A particle in a wavy disc with the harmonics 1 and 5

A hard wall follows (1.5ρ cos t, ρ sin t), with ρ = 1 + 0.4 cos t + 0.05 cos 5t. Bound the lowest eigenvalue λ of the continuum −∇² inside.

Bounds, including those on the sums u and v, are rounded outwards (lower ones down, upper ones up). Percentages come from the printed bounds.

The area is 1.621875π, so Faber–Krahn gives λ ≥ 3.565. In polar coordinates, these two sums solve −∇²ψ = k²ψ exactly, for k = 1.91 and 1.98:

u = J₀(1.91r) + 0.82 J₁(1.91r) cos θ + 0.86 J₂(1.91r) cos 2θ − 0.18 J₃(1.91r) cos 3θ + 0.82 J₄(1.91r) cos 4θ + 0.64 J₅(1.91r) cos 5θ
v = J₀(1.98r) + 1.1 J₁(1.98r) cos θ + 0.74 J₂(1.98r) cos 2θ + 0.15 J₃(1.98r) cos 3θ + 0.39 J₄(1.98r) cos 4θ + 0.87 J₅(1.98r) cos 5θ

Along the part of the wall that symmetry doesn't repeat, with each term rounded to four decimals and left out if that gives zero:

t | r, θ | u on the wall | v on the wall
0° | 2.175, 0.0° | −0.3825 − 0.1006 + 0.2782 − 0.0781 + 0.2490 + 0.0963 = 0.0623 | −0.3599 − 0.1914 + 0.2065 + 0.0650 + 0.1265 + 0.1475 = −0.0058
15° | 2.060, 10.1° | −0.4007 − 0.0327 + 0.3067 − 0.0663 + 0.1691 + 0.0505 = 0.0266 | −0.3909 − 0.1031 + 0.2389 + 0.0560 + 0.0868 + 0.0779 = −0.0344
30° | 1.814, 21.1° | −0.3750 + 0.1165 + 0.2954 − 0.0311 + 0.0165 − 0.0130 = 0.0093 | −0.3909 + 0.1017 + 0.2449 + 0.0269 + 0.0086 − 0.0203 = −0.0291
45° | 1.590, 33.7° | −0.2725 + 0.2217 + 0.1609 + 0.0109 − 0.0791 − 0.0284 = 0.0135 | −0.3062 + 0.2579 + 0.1381 − 0.0096 − 0.0419 − 0.0449 = −0.0066
60° | 1.403, 49.1° | −0.1338 + 0.2402 − 0.0575 + 0.0379 − 0.0730 − 0.0070 = 0.0068 | −0.1763 + 0.3001 − 0.0503 − 0.0339 − 0.0390 − 0.0112 = −0.0106
75° | 1.199, 68.1° | 0.0608 + 0.1656 − 0.2559 + 0.0292 + 0.0019 + 0.0079 = 0.0095 | 0.0160 + 0.2156 − 0.2280 − 0.0264 + 0.0010 + 0.0127 = −0.0091
90° | 1.000, 90.0° | 0.2760 − 0.2857 + 0.0236 = 0.0139 | 0.2354 − 0.2578 + 0.0128 = −0.0096
105° | 0.883, 111.9° | 0.4058 − 0.1764 − 0.1728 − 0.0137 + 0.0006 − 0.0019 = 0.0416 | 0.3700 − 0.2380 − 0.1568 + 0.0125 + 0.0003 − 0.0031 = −0.0151
120° | 0.888, 130.9° | 0.4004 − 0.3100 − 0.0345 − 0.0128 − 0.0146 + 0.0009 = 0.0294 | 0.3644 − 0.4180 − 0.0313 + 0.0117 − 0.0080 + 0.0014 = −0.0798
135° | 0.959, 146.3° | 0.3213 − 0.3970 + 0.1038 − 0.0036 − 0.0143 + 0.0029 = 0.0131 | 0.2822 − 0.5319 + 0.0939 + 0.0033 − 0.0077 + 0.0047 = −0.1555
150° | 0.970, 158.9° | 0.3093 − 0.4453 + 0.2034 + 0.0086 + 0.0021 + 0.0008 = 0.0789 | 0.2698 − 0.5960 + 0.1838 − 0.0079 + 0.0012 + 0.0013 = −0.1478
165° | 0.884, 169.9° | 0.4045 − 0.4658 + 0.2251 + 0.0130 + 0.0114 − 0.0013 = 0.1869 | 0.3687 − 0.6282 + 0.2042 − 0.0119 + 0.0062 − 0.0021 = −0.0631
180° | 0.825, 180.0° | 0.4692 − 0.4652 + 0.2158 + 0.0125 + 0.0116 − 0.0015 = 0.2424 | 0.4363 − 0.6303 + 0.1963 − 0.0115 + 0.0063 − 0.0024 = −0.0053

A fine grid with a bound on the second derivative proves u ≥ 0.0067 and v ≤ −0.0051 on the whole wall. As v(0) = 1, a nodal domain of v lies inside, so λ ≤ 1.98² = 3.9204. If u were negative somewhere inside, that nodal domain would have the level 1.91², and so by Faber–Krahn an area of at least 1.585π. For r ≤ 0.2, |Jₘ(x)| ≤ (x/2)ᵐ/m! gives u ≥ J₀(0.382) − 0.173 > 0. The remaining area 1.581875π is too small. So u is positive, and by Barta λ ≥ 1.91² = 3.6481. Linear programs for the coefficients, which must leave a margin for the gaps in the grid, give:

highest order | lower | upper | gap/upper | time
0 | 1.22 | none found | – | 0.1 s
1 | 2.10 | 5.79 | 64% | 0.3 s
2 | 3.22 | 4.18 | 23% | 0.4 s
4 | 3.68 | 3.94 | 6.6% | 0.5 s
7 | 3.71 | 3.87 | 4.1% | 0.5 s
11 | 3.770 | 3.818 | 1.3% | 1.3 s
17 | 3.771 | 3.817 | 1.2% | 1.5 s

The best lower bound, 3.771, beats Faber–Krahn by 5.8%.